Slowest relaxation of a stirred mixture of 3 species

N particles react by
2A ⇌ A + B, k = 3 forward, 1 back
A + B ⇌ 2B, k = 3 forward, 1 back
A + C ⇌ 2B, k = 9 forward, 1 back
A + C ⇌ 2C, k = 1 forward, 1 back
2B ⇌ B + C, k = 1 forward, 3 back
at rates k·nn′/N, or k·n(n − 1)/N for like reactants. Bound the master equation's least nonzero decay rate Δ, over all compositions, as N → ∞.

All bounds are rounded outwards (lower ones down, upper ones up). The percentage width comes from the printed bounds.

Write dp/dt = −Hp/N. Detailed balance holds at A:B:C = 1:3:1, so H is similar to a sum of positive terms hᵢⱼ, one for each pair of particles. Two particles: H = [[6,−1,0,0,0,0], [−6,4,0,−2,0,0], [0,0,10,−2,0,−2], [0,−3,−9,6,−3,0], [0,0,0,−2,3,0], [0,0,−1,0,0,2]] on AA,AB,AC,BB,BC,CC. So a pair term has norm at most 13.22.

Upper bounds. The fractions obey a′ = −3a² − 2ab − 10ac + 2b² + c², b′ = 3a² + 2ab + 18ac − 4b² + 3bc, c′ = −8ac + 2b² − 3bc − c². Near an equilibrium, linear observables are eigenfunctions up to an error of order 1/√N, so each nonzero eigenvalue x of the linearized dynamics is at least Δ. Its matrix is minus the Jacobian. For example, by composition A:B:C,
1:3:1 has [[22,−10,8], [−30,19,−27], [8,−9,19]]/5, x(5x² − 60x + 118) = 0, so Δ ≤ (30 − √310)/5 ≤ 2.47864.

Lower bounds. H² sums products of pair terms that coincide (≥ 0), share one particle (T) or are disjoint (R ≥ 0). If T + tR ≥ κH for n particles and some fixed t, averaging over the n-subsets of N particles gives T + tR(n − 3)/(N − 3) ≥ κH(N − 2)/(n − 2). For large N the left side is at most H², so Δ ≥ κ/(n − 2). For n = 3, κ is the least generalized eigenvalue away from the zero mode. On the class of connected states on which H acts:
AAA,AAB,AAC,ABB,ABC,ACC,BBB,BBC,BCC,CCC: H = [[18,−2,0,0,0,0,0,0,0,0], [−18,14,0,−4,0,0,0,0,0,0], [0,0,26,−2,−1,−2,0,0,0,0], [0,−12,−18,14,−3,0,−6,0,0,0], [0,0,−6,−2,17,0,−6,−2,−2,0], [0,0,−2,0,0,22,0,−2,0,−6], [0,0,0,−6,−9,0,18,−6,0,0], [0,0,0,0,−3,−18,−6,12,−6,0], [0,0,0,0,−1,0,0,−2,8,0], [0,0,0,0,0,−2,0,0,0,6]], T = [[234,−44,0,6,0,0,0,0,0,0], [−396,182,36,−72,6,0,18,0,0,0], [0,12,440,−46,−33,−72,18,4,2,12], [162,−216,−414,200,−12,18,−114,30,6,0], [0,12,−198,−8,200,12,−90,−10,−26,0], [0,0,−72,2,2,290,12,−36,0,−96], [0,54,162,−114,−135,108,252,−108,36,0], [0,0,36,30,−15,−324,−108,138,−60,54], [0,0,6,2,−13,0,12,−20,42,0], [0,0,4,0,0,−32,0,2,0,30]], κ = 2.195
So Δ ≥ 2.19.

Lower bounds on Δ as n grows. Knabe's version uses only the n-particle gap ε and the pair term's norm, and the other columns are κ/(n − 2):
n | largest matrix | gap ε of H ≥ | Knabe (ε − 13.22)/(n − 2) | t = 0 | t = 1 | t = 100 | seconds
3 | 10 | 4.744 | none | 2.19 | 2.19 | 2.19 | 0.02
4 | 15 | 7.367 | none | 2.28 | 2.33 | 2.4734 | 0.03
5 | 21 | 9.865 | none | 2.32 | 2.390 | 2.4763 | 0.02
7 | 36 | 14.83 | 0.322 | 2.37 | 2.427 | 2.4775 | 0.03
10 | 66 | 22.27 | 1.13 | 2.412 | 2.447 | 2.47801 | 0.04
15 | 136 | 34.66 | 1.64 | 2.436 | 2.459 | 2.47827 | 0.09
25 | 351 | 59.45 | 2.01 | 2.454 | 2.468 | 2.47841 | 0.7

So 2.47841 ≤ Δ ≤ 2.47864, a width of 0.0093% of the upper bound. A worst state (uncertified) at n = 25, t = 100 has mean composition 21:58:21%, against 20:60:20% for the best equilibrium above.